The 3dδ level of an electron and the charges 3 and −2 at R = 6 bohr

An electron in ℝ³ has H = −½Δ − 3/r_A + 2/r_B in atomic units, with A and B fixed 6 apart. In ξ = (r_A+r_B)/6 and η = (r_B−r_A)/6, 3dδ has axial angular momentum m = 2, no node in ξ and no node in η. We enclose the 3dδ eigenvalue E.

Bounds are rounded outwards (lower ones down, upper ones up). Gaps and percentages come from the printed numbers, unless stated otherwise.

At R = 0 the level is the 3d state of charge 1, at −1/18. At large R, 3dδ becomes A's n = 3 parabolic state with n₁ = 0, n₂ = 0, at −1/2.

With E = −(1/18)p², 2r_Ar_B(H−E) splits into
X = −∂(ξ²−1)∂ + 4/(ξ²−1) + p²(ξ²−1) − 6ξ on ξ > 1 and Y = −∂(1−η²)∂ + 4/(1−η²) + p²(1−η²) − 30η on |η| < 1.
Let α be X's lowest eigenvalue, and β Y's lowest. Both grow with p, and they cancel at the p of 3dδ. So any p and λ with α ≥ λ ≥ −β prove E ≥ −(1/18)p², and the reverse inequalities prove the reverse.

For a lower bound take p = 1.97 and λ = 4.4, and put ν = 6/2p = 300/197 and x = 3.94(ξ−1). Expand in Laguerre functions, f = x e^(−x/2) Σ cₖLₖ⁽²⁾(x), whose squared norms go as the binomials C(k+2,2). X is the diagonal 7.88(k+3/2) − ν(ν−1) − 6, plus D†D with D = x d/dx + x/2 − 103/197, minus 7.88/(x+7.88). D†D is a sum of squares that link neighbouring k. The last term is −1 plus more squares, since f²x/(x+7.88) is the minimum of (f−d)² + xd²/7.88 over a second series d with coefficients dₖ. Dropping the squares that reach k ≥ 2 can only lower X − 4.4. It leaves a diagonal tail ≥ 15.3 and this form, exact in the proof and rounded here:
−0.3762c₀² + 22.51c₁² + (−0.4772c₀ + 3c₁)² + (c₀ − d₀)² + 3(c₁ − d₁)² + 0.3807(d₀ − d₁)².
Gaussian elimination, here and below on the exact form, gives the pivots 1.38 (d₀), 0.127 (c₀), 2.68 (d₁), 4.50 (c₁). Each negative one counts an eigenvalue under λ, and with no negative pivot, α ≥ 4.4.

On series Σ (2l+1)uₗPₗ⁽²⁾(η) of associated Legendre functions, Y + 4.4 has the form Σ C(l+2,4)[(2l+1)(l²+l−25.6)uₗ² + 30(l+3)(uₗ−uₗ₊₁)² + 3.8809(l+3)(l+4)(uₗ−uₗ₊₂)²/(2l+3)]. Dropping the squares that reach l ≥ 8 leaves a tail ≥ 46.4 and this symmetric 6×6 band matrix:
l | diagonal | to l+1 | to l+2 | pivot
2 | 68.63 | −150 | −16.63 | 68.6
3 | 664.6 | −900 | −90.55 | 337
4 | 3607 | −3150 | −296.4 | 999
5 | 14087 | −8400 | −752.3 | 2480
6 | 42520 | −18900 | – | 6742
7 | 77108 | – | – | 6690
With no negative pivot, β ≥ −4.4 and E ≥ −(1/18)(1.97)² ≥ −0.2157.

For an upper bound keep every square, but set the coefficients with k ≥ 2 or l ≥ 8 to zero, which can only raise α and β. At p = 1.96, λ = 4.38 and ν = 75/49, X − 4.38 gives
−0.4322c₀² + 22.22c₁² + (−0.4694c₀ + 3c₁)² + 3(−1.469c₁)² + (c₀ − d₀)² + 3(c₁ − d₁)² + 0.3827(d₀ − d₁)² + 1.531d₁²,
which is about −3.1 at (d₀, c₀, d₁, c₁) = (14, 19, 2, 1), so α < 4.38. Y + 4.38 gives Σ C(l+2,4)[(2l+1)(l²+l−25.62)uₗ² + 30(l+3)(uₗ−uₗ₊₁)² + 3.8416(l+3)(l+4)(uₗ−uₗ₊₂)²/(2l+3)], which is about −36058 at (u₂, u₃, u₄, u₅, u₆, u₇) = (500, 220, 77, 22, 5, 1). So β < −4.38 and E < −0.2134.

Keeping N Laguerre and L Legendre terms, and tuning p, gives these bounds on E. The spreads are the distances between the two bounds on α, and on β, at the true p.
N | L | α spread | β spread | lower | upper | gap/(−E) | time
0 | 0 | – | – | −1.46 | none | – | 6 ms
2 | 2 | 0.03 | 19 | −0.908 | −0.134 | 361% | 8 ms
2 | 4 | 0.03 | 3 | −0.289 | −0.209 | 37% | 7 ms
2 | 6 | 0.03 | 0.03 | −0.2152 | −0.2139 | 0.61% | 7 ms
3 | 8 | 0.002 | 7×10⁻⁵ | −0.214160 | −0.214106 | 0.025% | 7 ms
4 | 8 | 0.0002 | 7×10⁻⁵ | −0.2141229 | −0.2141163 | 0.0031% | 7 ms
5 | 10 | 3×10⁻⁵ | 6×10⁻⁸ | −0.21411802 | −0.21411740 | 0.00029% | 8 ms
6 | 10 | 4×10⁻⁶ | 6×10⁻⁸ | −0.214117620 | −0.214117532 | 4.1×10⁻⁵% | 8 ms
8 | 10 | 1×10⁻⁷ | 6×10⁻⁸ | −0.2141175583 | −0.2141175546 | 1.7×10⁻⁶% | 8 ms
The first row, with no squares, solves 6p + 3/p − 9/p² = 31. With long cuts but one whole group of squares omitted, the bound is −0.634 without 30(1−η) (196% too low), −0.280 without p²(1−η²) (31% too low), −0.2194 without the differences of the dₖ (2.5% too low) and −0.2177 without D†D (1.7% too low).

Uncertified, the eigenfunctions of X and Y for 3dδ have ⟨ξ⟩ = 1.700, ⟨ξ²⟩ = 3.056, ⟨η⟩ = 0.641 and ⟨η²⟩ = 0.449. So ⟨1/r_A⟩ = (1/3)(1.700 + 0.641)/(3.056 − 0.449) = 0.299, ⟨1/r_B⟩ = (1/3)(1.700 − 0.641)/(3.056 − 0.449) = 0.135. Their unrounded values give ⟨−½Δ⟩ = 0.413 and, by the virial theorem, dE/dR = −0.033.

Going through the united atom's n = 3 shell, cuts that reach a gap of 0.01% before rounding give:
level | ξ, η nodes | p | N | L | E
3sσ | 2, 0 | 2.3 | 8 | 8 | [−0.28526, −0.28523]
3pσ | 1, 1 | 2.0 | 5 | 10 | [−0.21631, −0.21630]
3pπ | 1, 0 | 2.1 | 6 | 8 | [−0.25577, −0.25575]
3dσ | 0, 2 | 1.2 | 3 | 11 | [−0.076317, −0.076313]
3dπ | 0, 1 | 1.7 | 3 | 9 | [−0.15835, −0.15833]
3dδ | 0, 0 | 2.0 | 4 | 8 | [−0.21413, −0.21411]
This proves 3sσ < 3pπ < 3pσ < 3dδ < 3dπ < 3dσ.